Two unequal rooms joined by one door

The hard box 0 < x < 7, 0 < y < 7 has a thin hard wall at x = 4, open for 1 < y < 6. Bound the lowest levels of the continuum −∇².

Bounds, including those on the lowest level's shift, are rounded outwards (lower ones down, upper ones up). Gaps, percentages and the shift come from the printed numbers.

Without the wall, the first levels are 2π²/49 = 0.4028 and 5π²/49 = 1.007. With the door shut, the first is 65π²/784 = 0.81827. At energy E, the mode sin qy with q = mπ/7 has κ = √(q² − E), and with unit value at the wall and zero at both ends, its slope drops there by D = κ(coth 4κ + coth 3κ).

Weinstein's method lowers the levels by relaxing ψ = 0 on the wall to the single condition ∫gψ dy = 0. Take g = 1 on (0, 0.75), 6 on (0.75, 1), 6 on (6, 6.25) and 1 on (6.25, 7), so that G = ∫g sin qy dy = [1 + 5 cos(3q/4) − 6 cos(q) + 6 cos(6q) − 5 cos(25q/4) − cos(7q)]/q. At E = 0.447:

m | κ | D | G | G²/D ≤
1 | 0.49556i | −0.1745 | 1.3975 | −11.19
3 | 1.169 | 2.340 | 3.454 | 5.10
5 | 2.142 | 4.284 | 3.726 | 3.25
7 | 3.0696 | 6.139 | 2.206 | 0.80
9 | 3.9835 | 7.967 | −0.113 | 0.01
11 | 4.8913 | 9.783 | −1.851 | 0.36
13 | 5.796 | 11.59 | −2.076 | 0.38
15 | 6.699 | 13.40 | −0.818 | 0.05
17 | 7.600 | 15.20 | 1.022 | 0.07
19 | 8.501 | 17.00 | 2.277 | 0.31

The modes that the table skips have G = 0. The later terms add at most 0.71, for a total of at most −0.15. A negative total means that the constraint removes the one level below E, so λ₁ ≥ 0.447. From above, let ψ solve −∇²ψ = Eψ in each room. Across the door it is piecewise linear, with 0 at the ends and 1 at 1.5, 2 at 3.5 and 1 at 5.5. Its transform is F = [−2 sin(q) + 3/2 sin(3q/2) + sin(7q/2) + 3/2 sin(11q/2) − 2 sin(6q)]/q². At E = 0.46:

m | κ | D | F | F²D ≤
1 | 0.508507i | −0.23095 | 5.6347 | −7.332
3 | 1.1631 | 2.3286 | −1.2118 | 3.420
5 | 2.139 | 4.278 | −0.555 | 1.318
7 | 3.0675 | 6.135 | −0.4053 | 1.008
9 | 3.982 | 7.964 | 0.2121 | 0.359
11 | 4.890 | 9.780 | 0.2299 | 0.517
13 | 5.795 | 11.59 | 0.1353 | 0.213
15 | 6.698 | 13.40 | −0.1016 | 0.139
17 | 7.599 | 15.20 | −0.096 | 0.141
19 | 8.500 | 17.00 | −0.0476 | 0.039

The modes that the table skips have F = 0. The later terms add at most 0.147, for a total of at most −0.031. This has the sign of ∫|∇ψ|² − Eψ², so λ₁ ≤ 0.46. With several functions of each kind the sums become matrices, whose negative eigenvalues count the levels. The first row below starts afresh, with a constant g on each piece of wall and a single hat function in each door, and later rows subdivide these, most finely near the wall's tips.

functions g, ψ | λ₁ | λ₂ | λ₃ | λ₄ | λ₁'s gap/shift | time
2, 1 | 0.437 to 0.491 | 1.013 to 1.024 | 1.12 to 1.43 | 1.63 to 1.91 | 15% | 0.2 s
6, 5 | 0.4479 to 0.4580 | 1.015 to 1.018 | 1.158 to 1.225 | 1.648 to 1.678 | 2.8% | 0.1 s
12, 11 | 0.4502 to 0.4524 | 1.015 to 1.017 | 1.164 to 1.174 | 1.650 to 1.654 | 0.60% | 0.3 s
26, 23 | 0.45096 to 0.45119 | 1.015 to 1.017 | 1.166 to 1.168 | 1.650 to 1.652 | 0.063% | 0.3 s

The shift of λ₁ from the shut room is 0.3670 to 0.3674, and the table divides by the first. That is 88% of what removing the wall would give, with 71% of it open.